Bounds from concavity in the extended Hubbard model of poly(1,4-fulvenylene vinylidene)

An infinite chain of C8H6 units is modelled by one π orbital on each of the sites A, B, C, D, E, F, G, L (carbon). Each cell's bonds, with the far end's cell offset in brackets, are of six types:
  α: A–B, C–D, with t = 2.6
  β: E–F, with t = 2.6
  γ: G–L, with t = 2.6
  δ: A–E, D–E, with t = 2.2
  ζ: B–C, with t = 2.2
  θ: D–G, G–A(1), with t = 2.2
Coordination numbers are 3 for A, D, E and G, 2 for B and C, and 1 for F and L.

  H = Σ_bonds [−t T_ij + V q_i q_j] + Σ_sites (U/2) q_i²,

with T_ij = Σ_σ (c†_iσ c_jσ + h.c.) and q_i = n_i − 1. Here V = 1 and U = 5. Energies are in eV. There is n = 1 electron per site, and e is the ground-state energy per site. What do energy bounds at other values of U prove about w = ⟨∂H/∂U⟩ per site, in any ground state at U = 5?

Bounds on e and w are rounded outwards (lower ones down, upper ones up). Gaps come from the printed numbers.

Here w = 0.125⟨q_i² on A and D⟩ + 0.125⟨q_i² on B and C⟩ + 0.0625⟨q_i² on E⟩ + 0.0625⟨q_i² on F⟩ + 0.0625⟨q_i² on G⟩ + 0.0625⟨q_i² on L⟩, averaged over equivalent terms. The ground state at U = 5 is a trial state at any other U, so e(U) ≤ e(5) + (U − 5)w. A lower bound at a larger U therefore limits w from below, and one at a smaller U from above.

Lower bounds come from Anderson's argument. In a symmetry-averaged state equivalent terms have equal means, so one cell of H − μ Σ q_i has the same mean as any cluster operator h with the same total coefficient for each type of term. That mean is at least the lowest level of h over all particle numbers, or the sum of these if several clusters share h. The equivalent sites are A ~ D and B ~ C. The coefficients are optimized on the sites A0 B0 C0 E0 F0 (I) and C0 D0 E0 G0 L0 (II), and then on B0 C0 D0 E0 F0 G0 L0 and A0 B0 C0 D0 E0 G0 A1, there with T_ij and S_i·S_j allowed on further pairs (S_i the spin at i), in 23 s a point. Sites are named by position, so B1 is site B of cell 1. Upper bounds are from matrix-product states of bond dimension up to 56. The gap between the two is given relative to the energy that the upper bound gains over uncorrelated sites, filled at random so as to minimize just the on-site terms. These have energy 0.

At U = 5, with sites numbered from 1 as listed, the coefficients on five sites, at μ = 0, round to
  h on I = −2.53 T_12 − 2.6 T_45 − 2.28 T_14 − 2.2 T_23 + 0.07 q_1² + 4.57 q_2² − 0.04 q_3² + 2.54 q_4² + 2.5 q_5² + 0.92 q_1 q_2 + q_4 q_5 + 0.41 q_1 q_4 + q_2 q_3.
  h on II = −2.67 T_12 − 2.6 T_45 − 2.12 T_23 − 4.4 T_24 + 4.93 q_2² + 0.47 q_1² − 0.04 q_3² + 2.5 q_4² + 2.5 q_5² + 1.08 q_1 q_2 + q_4 q_5 + 1.59 q_2 q_3 + 2 q_2 q_4.
With 0, 1, 2, … electrons the lowest levels are about 12.97, 4.61, −2.37, −6.76, −9.76, −9.854, −9.76, −6.76, −2.37, 4.61, 12.97 on I; 16.03, 2.72, −6.26, −9.61, −11.325, −11.326, −11.325, −9.61, −6.26, 2.72, 16.03 on II. The proved minima give e ≥ [−9.8539 − 11.3261]/8 ≥ −2.648.

At U = 10, the coefficients on five sites, at μ = 0, round to
  h on I = −2.74 T_12 − 2.6 T_45 − 2.52 T_14 − 2.2 T_23 + 0.8 q_1² + 8.3 q_2² + 0.6 q_3² + 5.04 q_4² + 5 q_5² + 0.07 q_1 q_2 + q_4 q_5 − 0.8 q_1 q_4 + q_2 q_3.
  h on II = −2.46 T_12 − 2.6 T_45 − 1.88 T_23 − 4.4 T_24 + 9.2 q_2² + 1.1 q_1² − 0.04 q_3² + 5 q_4² + 5 q_5² + 1.93 q_1 q_2 + q_4 q_5 + 2.8 q_2 q_3 + 2 q_2 q_4.
The levels are about 21.01, 10.28, 1.61, −3.58, −6.69, −7.187, −6.69, −3.58, 1.61, 10.28, 21.01 on I; 27.99, 9.50, −1.06, −6.04, −7.902, −7.906, −7.902, −6.04, −1.06, 9.50, 27.99 on II. The proved minima give e ≥ [−7.1870 − 7.9056]/8 ≥ −1.887.

The table's other lower bounds, including all those on 7 sites, come from separate certificates that are not shown. Unless stated otherwise, what follows uses the better lower bound in each row.
U | lower bound, 5 sites | lower bound, 7 sites | upper bound | gap
0 | −3.796 | −3.535 | – | –
1.25 | −3.459 | −3.203 | – | –
2.5 | −3.161 | −2.906 | −2.771 | 4.9%
3.75 | −2.892 | −2.640 | – | –
5 | −2.648 | −2.400 | −2.256 | 6.4%
7.5 | −2.228 | −1.995 | – | –
10 | −1.887 | −1.674 | −1.534 | 9.1%
15 | −1.396 | −1.229 | – | –
20 | −1.081 | −0.952 | – | –

The chords from U = 5 are:
  to 0: w ≤ (−2.256 + 3.535)/5 ≤ 0.256
  to 1.25: w ≤ (−2.256 + 3.203)/3.75 ≤ 0.253
  to 2.5: w ≤ (−2.256 + 2.906)/2.5 ≤ 0.260
  to 3.75: w ≤ (−2.256 + 2.640)/1.25 ≤ 0.308
  to 7.5: w ≥ (−1.995 + 2.256)/2.5 ≥ 0.104
  to 10: w ≥ (−1.674 + 2.256)/5 ≥ 0.116
  to 15: w ≥ (−1.229 + 2.256)/10 ≥ 0.102
  to 20: w ≥ (−0.952 + 2.256)/15 ≥ 0.086
So 0.116 ≤ w ≤ 0.253, from U = 10 and 1.25. The trial state has 0.184 (uncertified). With five sites the range is 0.086 to 0.308. The short chord to 7.5 is not the best, and over so small a step the gap 0.144 amounts to 0.058 in w.

At U = 2.5 the best chords go to 7.5 and 0: w ≥ (−1.995 + 2.771)/5 ≥ 0.155 and w ≤ (−2.771 + 3.535)/2.5 ≤ 0.306, against 0.228 in the trial state.
At U = 10 the best chords go to 15 and 5: w ≥ (−1.229 + 1.534)/5 ≥ 0.061 and w ≤ (−1.534 + 2.400)/5 ≤ 0.174, against 0.109 in the trial state.
These two ranges overlap, so they do not prove that w changes at all. Concavity also fills in the table: e(6.25) is at least the average of −2.400 and −1.995, so at least −2.198, and at most −2.256 + 1.25 × (0.253) ≤ −1.939 eV.